The Hartree–Fock weight in SiF, from energy moments

SiF has a bond of 1.62 Å, with z pointing from Si to F. Ĥ is the Coulomb Hamiltonian of 11 electrons (12 more are frozen) in 8 orbitals: 5σ² 6σ² 2π⁴ 7σ² 3π¹ of Hartree–Fock (ROHF) in cc-pVTZ, and the 2 virtual combinations closest to the STO-3G space. Its rounded integrals define a finite-basis problem, not the continuum one. Energies are in mEh, with totals counted from E(ROHF) = −388.409 Eh. The spin-averaged Fock levels are 5σ −1588 (91% on F), 6σ −750 (79% on F), 2π −665/−657, 7σ −467 (88% on Si), 3π −95/141 and 8σ 404 (82% on Si). Percentages are uncertified weights of orbitals on atoms and, below, of vectors in excitations i → a of the ROHF determinant (only the largest are listed).

ψ is the lowest of 252 ²B₁ states (in C₂v), with energy E₀. Bound w = |⟨Φ|ψ⟩|², for the ROHF determinant Φ, from its Lanczos coefficients a_k (diagonal) and b_k, which encode its energy moments, and a sharp floor under the second level. Bounds are rounded outwards. Widths are taken from the printed bounds; other table entries, intermediate steps and diagnostics use unrounded values.

As exceptions, (V/D)², the share of the variance and the share of the slack come from the printed numbers.

The second ²B₁ level (89% 2π → 3π), rounded down, is β = 369. A verified Cholesky factorization of Ĥ − β plus a rank-one term proves that only ψ lies below it (this step needs the whole matrix, and is not timed below). So w is Φ's whole weight below 369. These are the heaviest excitations in ψ, each with the norm V and mean energy D of its part of ĤΦ, and the first-order weight (V/D)² (all uncertified):
excitation | coupling V | energy D | (V/D)² | weight in ψ
7σ² → 3π² | 76 | 633 | 0.014 | 0.012
7σ² → 8σ² | 67 | 1196 | 0.0031 | 0.0025
6σ 7σ → 3π² | 44 | 967 | 0.0021 | 0.0024
2π 7σ → 3π 8σ | 55 | 1073 | 0.0026 | 0.0023
6σ 2π → 3π 8σ | 75 | 1694 | 0.0020 | 0.0022

Their V² make up 54% of the variance, b₁² = 196.60². With a₁ = 0, Cantelli's inequality gives w ≥ 369²/(369² + 196.60²) ≈ 0.778. Next, a₂ = 1795.63, so the Ritz values are 897.815 ∓ √(897.815² + 196.60²) = −21.27 and 1816.90. As E₀ is below the first, averaging (Ĥ − 1816.90)² in Φ gives w ≤ (196.60² + 1816.90²)/1838.17² ≈ 0.989 (Gauss). For the other side, the pivots of the Lanczos matrix minus β start from d₁ = −369, with d₂ = 1795.63 − 369 + 196.60²/369 = 1531.4. Closing the chain with a* = β + b₂²/d₂ = 369 + 1009.89²/1531.4 = 1035.0 makes β an eigenvalue, with the levels −43.3, 369 and 2504.9 (Gauss–Radau) and the lowest eigenvector (1, −0.2201, 0.2062). No spectrum with these moments has less weight below β (Chebyshev–Markov–Stieltjes), so w ≥ 1/(1 + 0.2201² + 0.2062²) ≈ 0.916.

Repeating this for 10 steps (0.8 ms to find a_k and b_k), the lowest levels also enclose E₀ (Lehmann, Ritz). The last column uses the uncertified w = 0.97165:
k | a_k | b_k | d_k | a* | E₀ ≥ | E₀ ≤ | w ≥ | w ≤ | width/(1 − w)
1 | 0 | 197 | −369 | 264 | −104.8 | 0 | 0.778 | 1 | 7.8
2 | 1796 | 1010 | 1531 | 1035 | −43.3 | −21.2 | 0.916 | 0.989 | 2.6
3 | 2801 | 1439 | 1766 | 1542 | −33.4 | −26.4 | 0.950 | 0.981 | 1.1
4 | 4036 | 2159 | 2494 | 2239 | −30.7 | −27.9 | 0.962 | 0.977 | 0.53
5 | 4825 | 2300 | 2586 | 2414 | −29.8 | −28.5 | 0.9668 | 0.9738 | 0.25
6 | 5413 | 2266 | 2999 | 2080 | −29.28 | −28.83 | 0.9695 | 0.9727 | 0.11
7 | 5390 | 2429 | 3310 | 2151 | −29.09 | −28.91 | 0.9708 | 0.9722 | 0.049
8 | 4671 | 2300 | 2520 | 2469 | −29.026 | −28.956 | 0.97133 | 0.97194 | 0.022
9 | 4959 | 2399 | 2490 | 2679 | −29.005 | −28.974 | 0.97151 | 0.97181 | 0.011
10 | 5008 | 2174 | 2328 | 2399 | −28.997 | −28.983 | 0.97159 | 0.97173 | 0.0049

At k = 3, 70% of the slack is in the lower bound, whose spectrum puts 0.040 at 369. The true second level has 0.00023, and the heaviest excited levels have 0.0024 at 587 (53% 7σ → 8σ), 0.0060 at 618 (60% 7σ² → 3π²) and 0.0037 at 748 (77% 6σ → 8σ), uncertified. Lowering β to 170 or 51 would leave w ≥ 0.884 or 0.599. Knowing E₀ = −28.99 would give Eckart's w ≥ 369/397.99 ≈ 0.927, and Gordon's w ≤ 1/(1 + (28.99/196.60)²) ≈ 0.979, and then [0.961, 0.974] at k = 2, [0.9685, 0.9725] at k = 3 and [0.9703, 0.9720] at k = 4.

Varying Si–F, with new orbitals each time:
Si–F | b₁ | a₂ | b₂ | β | w ≥ (Cantelli) | w at k = 2 | w later | heaviest excitation
1.40 Å | 198 | 2089 | 1145 | 463 | 0.845 | [0.943, 0.992] | [0.9742, 0.9788] at k = 5 | 1.2% 7σ² → 3π²
1.62 Å | 197 | 1796 | 1010 | 369 | 0.778 | [0.916, 0.989] | [0.9695, 0.9727] at k = 6 | 1.2% 7σ² → 3π²
1.90 Å | 186 | 1436 | 853 | 276 | 0.687 | [0.872, 0.984] | [0.9614, 0.9663] at k = 6 | 0.91% 7σ² → 3π²
2.20 Å | 172 | 1165 | 706 | 207 | 0.590 | [0.825, 0.980] | [0.9571, 0.9612] at k = 7 | 0.85% 7σ² → 8σ²
2.60 Å | 157 | 959 | 539 | 151 | 0.480 | [0.787, 0.976] | [0.9542, 0.9586] at k = 8 | 1.5% 6σ² → 3π²

So w falls at each step up to 2.20 Å.